Ground-state bootstrap of an anharmonic well in a magnetic field

A spinless particle of unit mass and charge moves in ℝ², with ħ = 1, in a uniform field B = 2 across the plane. H = ½(p − A)² + V, with A = ½B(−y, x) and
  V = −3(x² + y²) + 0.5(x² + y²)² − x²y².
Bound the ground energy E₀ on both sides.

Bounds, including those on V and trial energies, are rounded outwards (lower ones down, upper ones up). Widths, growth factors and percentages come from the printed numbers, and keep two significant digits.

Expanded,
  H = 0.5p_x² + 0.5p_y² − xp_y + yp_x + 0.5x⁴ + 0.5y⁴ − 2.5x² − 2.5y².
Means are averaged over the symmetries (x, y) → (−x, −y); y → −y with complex conjugation; (x, y) → (y, −x). The equations of motion are
  i[H, x] = p_x + y
  i[H, y] = p_y − x
  i[H, p_x] = p_y − 2x³ + 5x
  i[H, p_y] = −p_x − 2y³ + 5y
and stationarity gives
  O = xp_x: ⟨p_x²⟩ + ⟨xp_y⟩ + ⟨yp_x⟩ − 2⟨x⁴⟩ + 5⟨x²⟩ = 0
  O = yp_y: ⟨p_y²⟩ − ⟨xp_y⟩ − ⟨yp_x⟩ − 2⟨y⁴⟩ + 5⟨y²⟩ = 0
No operator lowers the ground energy, so ⟨O†[H, O]⟩ ≥ 0:
  O = x − iy: −⟨xp_y⟩ + ⟨yp_x⟩ + ⟨x²⟩ + ⟨y²⟩ + 1 ≥ 0
  O = p_x + ip_y: −⟨p_x²⟩ − ⟨p_y²⟩ + 2⟨x³p_y⟩ − 2⟨y³p_x⟩ − 5⟨xp_y⟩ + 5⟨yp_x⟩ + 3⟨x²⟩ + 3⟨y²⟩ − 5 ≥ 0
  O = p_x − ip_y: ⟨p_x²⟩ + ⟨p_y²⟩ − 2⟨x³p_y⟩ + 2⟨y³p_x⟩ + 5⟨xp_y⟩ − 5⟨yp_x⟩ + 3⟨x²⟩ + 3⟨y²⟩ − 5 ≥ 0
  O = p_x − ix: −⟨p_x²⟩ + ⟨xp_y⟩ − ⟨yp_x⟩ − 2⟨x⁴⟩ + 8⟨x²⟩ − 2 ≥ 0
  O = p_y − iy: −⟨p_y²⟩ + ⟨xp_y⟩ − ⟨yp_x⟩ − 2⟨y⁴⟩ + 8⟨y²⟩ − 2 ≥ 0

The lowest Landau level and V ≥ −9.001, which a sum of squares proves, give E₀ ≥ −8.001. With mixed moments, H equals −8.2 + Σ v†Gv, where the positive pivots of G's Gaussian elimination show that it is a sum of squares:
  v = (y², x², 1), G = [0.5, 0, −1.505; 0, 0.5, −1.505; −1.505, −1.505, 9.18], pivots ≈ 0.50, 0.50, 0.12
    v†Gv = 0.5x⁴ + 0.5y⁴ − 3.01x² − 3.01y² + 9.18
  v = (p_y, ip_x, iy, x), G = [0.5, −0.49, −0.49, −0.5; −0.49, 0.5, 0.5, 0.49; −0.49, 0.5, 0.51, 0.49; −0.5, 0.49, 0.49, 0.51], pivots ≈ 0.50, 0.020, 0.010, 0.010
    v†Gv = 0.5p_x² + 0.5p_y² − xp_y + yp_x + 0.51x² + 0.51y² − 0.98
So E₀ ≥ −8.2.

By themselves, squares O†O with O above weight 2 add nothing, since their leading terms can't cancel. They count in the rows that impose both ⟨O†O⟩ ≥ 0 and ⟨O†[H, O]⟩ ≥ 0. The weights are 1 for x and y and 2 for each momentum. The table has the least and greatest ⟨H⟩ that the constraints allow, for all O up to a weight, from exactly checked semidefinite duals. The width between them is relative to E₀ − min V ≈ 3.43.

constraints | free moments | lower | upper | width | seconds
squares only | 5 | −8.001 | none | — | 0.03
both, weight 2 | 5 | −8.001 | −1.99 | 1.8 | 0.08
both, weight 3 | 10 | −5.95 | −1.99 | 1.2 | 0.1
both, weight 4 | 16 | −5.625 | −3.94 | 0.49 | 0.3
both, weight 5 | 25 | −5.5780 | −5.38 | 0.058 | 0.7
both, weight 6 | 35 | −5.5729 | −5.5632 | 0.0028 | 3
both, weight 7 | 49 | −5.5719 | −5.5644 | 0.0022 | 10
both, weight 8 | 64 | −5.57155 | −5.5644 | 0.0021 | 32
both, weight 9 | 84 | −5.57101 | −5.5654 | 0.0016 | 100

A trial state with 46 oscillator states a mode gives E₀ ≤ −5.57067. With constraints left out at weight 6, each bound's distance from the opposite end of the best interval, [−5.57101, −5.57067], grows by the factor in brackets:

restriction | lower | upper
momenta appear in no product | −6.31 (×330) | −1.99 (×460)
no product of two momenta | −5.589 (×8.2) | −4.97 (×77)
no O above weight 2 mixes variables | −5.73 (×71) | −4.46 (×140)
⟨O†[H, O]⟩ ≥ 0 only to weight 5, stationarity kept | −5.5780 (×3.3) | −5.38 (×24)
⟨O†O⟩ only to weight 5 | −5.5745 (×1.7) | −5.553 (×2.3)

With ⟨H⟩ at most the trial state's energy, the constraints bound other means, beside uncertified values.

mean of | certified at weight 6 | an optimum with squares only
L = xp_y − yp_x | [4.988, 5.085] | 5.00
x² + y² | [5.349, 5.377] | 6.00
(x² + y²)² | [31.76, 32.01] | 36.00

The trial states (x + iy)ᵐ exp(−(x² + y²)/4v) have energies
  m = 0: 0.25/v − 5v + 3v² ≤ −1.792 at v = 0.89
  m = 1: 0.5/v − 1 − 10v + 9v² ≤ −2.934 at v = 0.63
  m = 2: 0.75/v − 2 − 15v + 18v² ≤ −3.500 at v = 0.5
  m = 3: 1/v − 3 − 20v + 30v² ≤ −3.727 at v = 0.43
  m = 4: 1.25/v − 4 − 25v + 45v² ≤ −3.712 at v = 0.38
At B = 0, weight 6 and a trial state put the ground energy in [−5.74854, −5.74819], so the diamagnetic shift is in [0.17718, 0.17787]. Keeping the zero-field state adds B²⟨x² + y²⟩/8 ≈ 2.64, which is 1400% above the shift's upper bound. In other fields, at weight 6:

B | E₀ | ⟨xp_y − yp_x⟩
1 | [−5.702, −5.685] | [2.41, 2.55]
3 | [−5.3786, −5.3725] | [7.641, 7.704]
4 | [−5.1301, −5.1258] | [10.355, 10.396]